Random springs in a harmonic fluorite lattice: the zero-point energy

Atoms of mass 1 on the infinite fluorite lattice (fcc A sites, bonded to B sites in all the tetrahedral holes) have one displacement x each. An A site (1/3 of all) has 8 neighbours, and a B site has 4 neighbours. A bond costs ½K(x_i − x_j)², with K = 1, and each site has a tether 2x². Independently, with probability 1/4, each bond has its stiffness multiplied by 1/9.
Bound the quantum ground-state energy per atom, e, with ħ = 1.

Bounds and ranges, including those in percent, are rounded outwards (lower ends down, upper ends up). Gaps and other percentages come from the printed bounds.

Let ξ = 1 or 1/9 be the factor on a bond's stiffness, so that ξ_k = ⟨ξᵏ⟩ = 7/9, 61/81, 547/729, 4921/6561. With D the force-constant matrix in mass-weighted coordinates, e = ½ tr √D per atom. This is 1.508796 to 1.508797 if every ξ = 1, and 1.070832 to 1.070833 if every ξ = 1/9. It is jointly concave in the ξ's and, as a trace norm, jointly convex in their square roots. By Jensen's inequality, the uniform crystal with ξ = 7/9 gives e ≤ 1.4134, and that with ξ = 25/36 = ⟨√ξ⟩² gives e ≥ 1.3757. Raising one ξ lowers D^(−1/2), and with it the slope of e in any other, so e is also concave in the probability. Two pure domains thus give e ≥ 3/4 × 1.508796 + 1/4 × 1.070832 ≥ 1.3993.

At most μ₀ = 1 mode per atom can have ω > 0. The moments μ_k = tr Dᵏ per atom are sums over closed walks on the springs. Staying on one has the weight K(1/m_i + 1/m_j), and stepping to another at the same atom ±K/m (a tether is a spring with one end fixed). Using one bond j times brings a factor ξ_j:
μ₁ = 4 + (16/3)ξ₁ = 220/27
μ₂ = 16 + (128/3)ξ₁ + (32/3)ξ₂ + (80/3)ξ₁² = 17824/243
μ₃ = 64 + 256ξ₁ + 128ξ₂ + 320ξ₁² + (64/3)ξ₃ + 160ξ₁ξ₂ + 128ξ₁³ = 1581280/2187
μ₄ = 256 + (4096/3)ξ₁ + 1024ξ₂ + 2560ξ₁² + (1024/3)ξ₃ + 2560ξ₁ξ₂ + 2048ξ₁³ + (128/3)ξ₄ + (1280/3)ξ₁ξ₃ + 240ξ₂² + 1504ξ₁²ξ₂ + 592ξ₁⁴ ≈ 7675.862

Now 2e sums ω over the modes, and μ_k sums ω²ᵏ. By Hölder's inequality, e ≤ ½√(μ₀μ₁) ≤ 1.4273 and e ≥ ½√(μ₁³/μ₂) ≥ 1.3578. Polynomials that are nonnegative for ω ≥ 0 and have no odd power beyond ω, summed over the modes, do better:
(ω − 3)⁴(ω² + 12ω + 45) = ω⁶ − 45ω⁴ + 1215ω² − 3888ω + 3645 ≥ 0, so 7776e ≤ 3645μ₀ + 1215μ₁ − 45μ₂ + μ₃, or e ≤ 1.4105.
ω(ω − 3)⁴(ω³ + 12ω² + 52.2ω + 86.4) = ω⁸ − 37.8ω⁶ + 567ω⁴ − 5103ω² + 6998.4ω ≥ 0, so 13996.8e ≥ 5103μ₁ − 567μ₂ + 37.8μ₃ − μ₄, or e ≥ 1.4035.

Such polynomials with n double roots need the moments up to μ_2n, and the best roots are Gauss nodes. The moments are exact, from an expansion in the fluctuations of ξ with the listed number of terms.
n | μ_2n/μ_(2n−1) | terms | e ≥ | e ≤ | gap/upper bound | seconds from n − 1 to n
2 | 10.6 | 502 | 1.40694 | 1.40982 | 0.20% | 0.003
3 | 11.7 | 5898 | 1.409175 | 1.409435 | 0.018% | 0.01
4 | 12.3 | 67575 | 1.409395 | 1.409412 | 0.0012% | 0.1
5 | 12.6 | 759367 | 1.409408 | 1.409411 | 0.00021% | 2
In all, 1.409408 ≤ e ≤ 1.409411.

The random mixture lies 0.721% to 0.723% above two pure domains. At other probabilities, with n = 4:
probability | μ₁ | μ₂ | e ≥ | e ≤ | excess over domains
0.1 | 1196/135 | 86.624 | 1.469705 | 1.469723 | 0.321% to 0.323%
0.5 | 188/27 | 160/3 | 1.303915 | 1.303929 | 1.093% to 1.095%
0.75 | 52/9 | 2912/81 | 1.191424 | 1.191430 | 0.940% to 0.942%
0.9 | 76/15 | 3616/135 | 1.120117 | 1.120120 | 0.492% to 0.493%